An angle-dependent inverse-square term in three dimensions

(a) In polar coordinates in three dimensions, let K = −∇² + r² + V(θ)/r² with V = 2 − cos θ − cos²θ (ħ²/2m = 1). Decide whether K is bounded below, and if so enclose its lowest energy E₀.
(b) As in (a), with V = 4 − 4 cos θ − cos²θ.
(c) As in (a), with V = 7 − 9 cos θ − cos²θ.

Bounds are rounded outwards (lower ones down, upper ones up). Gaps and percentages come from the rounded numbers as printed.

(a) Let Λ be the lowest level of the angular operator H = L² + V. The radial problem has Λ/r², so by Hardy's inequality K is bounded below if Λ > −1/4, and not if Λ < −1/4. The ground state of H has no node, so work among functions of θ alone. The angular Laplacian is Δψ = ψ″ + ψ′ cot θ, with weight sin θ. With c = cos θ ∈ [−1, 1], V = −c² − c + 2.

For real W(θ), integrating ‖ψ′ + Wψ‖² by parts gives H = A†A + U, with A = d/dθ + W and U = V + div W − W², where div W = W′ + W cot θ. As A†A ≥ 0, Λ ≥ inf U, and a number lies under U if the difference can be written with no negative term. With W = (bc + a) sin θ, U = b²c⁴ + 2abc³ + (a² − b² + 3b − 1)c² + (−2ab + 2a − 1)c − a² − b + 2, and inf U is largest near a = 0.523 and b = 0.227. For W = (7c/30 + 8/15) sin θ,
  div W = 7c²/10 + 16c/15 − 7/30 and W² = −49c⁴/900 − 56c³/225 − 23c²/100 + 56c/225 + 64/225
  U = 49c⁴/900 + 56c³/225 − 7c²/100 − 41c/225 + 667/450
  U − 7/5 = (c + 1)[(c − 1/2)²(49c/900 + 19621/93600) + (49/1248)(c − 61/70)²] ≥ 0
so Λ ≥ 7/5 = 1.4.

Take ψ = 1 + 5c/8 + c²/4, so that ψ′ = (−c/2 − 5/8) sin θ. Averaging over the normalized measure, ⟨cⁿ⁺²⟩/⟨cⁿ⟩ = (n + 1)/(n + 3) and odd moments vanish, so ⟨c²⟩ = 1/3, ⟨c⁴⟩ = 1/5 and ⟨c⁶⟩ = 1/7. Then
  norm = ⟨c⁴/16 + 5c³/16 + 57c²/64 + 5c/4 + 1⟩ = 1/80 + 19/64 + 1 = 419/320
  kinetic = ⟨−c⁴/4 − 5c³/8 − 9c²/64 + 5c/8 + 25/64⟩ = −1/20 − 3/64 + 25/64 = 47/160
  potential = ⟨−c⁶/16 − 3c⁵/8 − 69c⁴/64 − 97c³/64 − 15c²/32 + 3c/2 + 2⟩ = −1/112 − 69/320 − 5/32 + 2 = 3627/2240
and Λ ≤ (47/160 + 3627/2240)/(419/320) = 4285/2933 < 1.4610.

So K is bounded below. Its Friedrichs extension has E₀ = 2(1 + √(Λ + 1/4)), which increases with Λ: E₀ ≥ 2(1 + √(33/20)) = 2 + √165/5 > 4.5690 and E₀ ≤ 2(1 + √(20073/11732)) < 4.6161.

So 4.5690 ≤ E₀ ≤ 4.6161, a gap of 1.0% of E₀ itself. Numerically (uncertified) E₀ ≈ 4.61454. On the same scale the lower bound misses it by 0.99%, and the upper by 0.034%.

(b) With c = cos θ ∈ [−1, 1], V = −c² − 4c + 4.

With W = (bc + a) sin θ, U = b²c⁴ + 2abc³ + (a² − b² + 3b − 1)c² + (−2ab + 2a − 4)c − a² − b + 4, and inf U is largest near a = 1.53 and b = −0.156. For W = (38/25 − 3c/20) sin θ,
  div W = −9c²/20 + 76c/25 + 3/20 and W² = −9c⁴/400 + 57c³/125 − 22879c²/10000 − 57c/125 + 1444/625
  U = 9c⁴/400 − 57c³/125 + 8379c²/10000 − 63c/125 + 4599/2500
  U − 87/50 = (1 − c)[(340707/830000)(c − 166/337)² + c²(9549/415000 − 9c/400)] ≥ 0
so Λ ≥ 87/50 = 1.74.

Take ψ = 1 + 2c + 3c²/2, so that ψ′ = (−3c − 2) sin θ. Averaging over the normalized measure, ⟨cⁿ⁺²⟩/⟨cⁿ⟩ = (n + 1)/(n + 3) and odd moments vanish, so ⟨c²⟩ = 1/3, ⟨c⁴⟩ = 1/5 and ⟨c⁶⟩ = 1/7. Then
  norm = ⟨9c⁴/4 + 6c³ + 7c² + 4c + 1⟩ = 9/20 + 7/3 + 1 = 227/60
  kinetic = ⟨−9c⁴ − 12c³ + 5c² + 12c + 4⟩ = −9/5 + 5/3 + 4 = 58/15
  potential = ⟨−9c⁶/4 − 15c⁵ − 22c⁴ − 8c³ + 11c² + 12c + 4⟩ = −9/28 − 22/5 + 11/3 + 4 = 1237/420
and Λ ≤ (58/15 + 1237/420)/(227/60) = 2861/1589 < 1.801.

So K is bounded below. Its Friedrichs extension has E₀ = 2(1 + √(Λ + 1/4)), which increases with Λ: E₀ ≥ 2(1 + √(199/100)) = 2 + √199/5 > 4.821 and E₀ ≤ 2(1 + √(13033/6356)) < 4.864.

So 4.821 ≤ E₀ ≤ 4.864, a gap of 0.89% of E₀ itself. Numerically (uncertified) E₀ ≈ 4.8383. On the same scale the lower bound misses it by 0.36%, and the upper by 0.53%.

(c) With c = cos θ ∈ [−1, 1], V = −c² − 9c + 7.

With W = a sin θ, U = (a² − 1)c² + (2a − 9)c + 7 − a², and inf U is largest near a = 2.04. For W = 2 sin θ,
  div W = 4c and W² = 4 − 4c²
  U = 3c² − 5c + 3
  U − 11/12 = 3c² − 5c + 25/12 = 3(c − 5/6)² ≥ 0
so Λ ≥ 11/12 > 0.91.

Take ψ = 1 + 4c + 4c², so that ψ′ = (−8c − 4) sin θ. Averaging over the normalized measure, ⟨cⁿ⁺²⟩/⟨cⁿ⟩ = (n + 1)/(n + 3) and odd moments vanish, so ⟨c²⟩ = 1/3, ⟨c⁴⟩ = 1/5 and ⟨c⁶⟩ = 1/7. Then
  norm = ⟨16c⁴ + 32c³ + 24c² + 8c + 1⟩ = 16/5 + 8 + 1 = 61/5
  kinetic = ⟨−64c⁴ − 64c³ + 48c² + 64c + 16⟩ = −64/5 + 16 + 16 = 96/5
  potential = ⟨−16c⁶ − 176c⁵ − 200c⁴ + 95c² + 47c + 7⟩ = −16/7 − 40 + 95/3 + 7 = −76/21
and Λ ≤ (96/5 − 76/21)/(61/5) = 1636/1281 < 1.28.

So K is bounded below. Its Friedrichs extension has E₀ = 2(1 + √(Λ + 1/4)), which increases with Λ: E₀ ≥ 2(1 + √(7/6)) = 2 + √42/3 > 4.16 and E₀ ≤ 2(1 + √(7825/5124)) < 4.48.

So 4.16 ≤ E₀ ≤ 4.48, a gap of 7.4% of E₀ itself. Numerically (uncertified) E₀ ≈ 4.310. On the same scale the lower bound misses it by 3.5%, and the upper by 3.9%.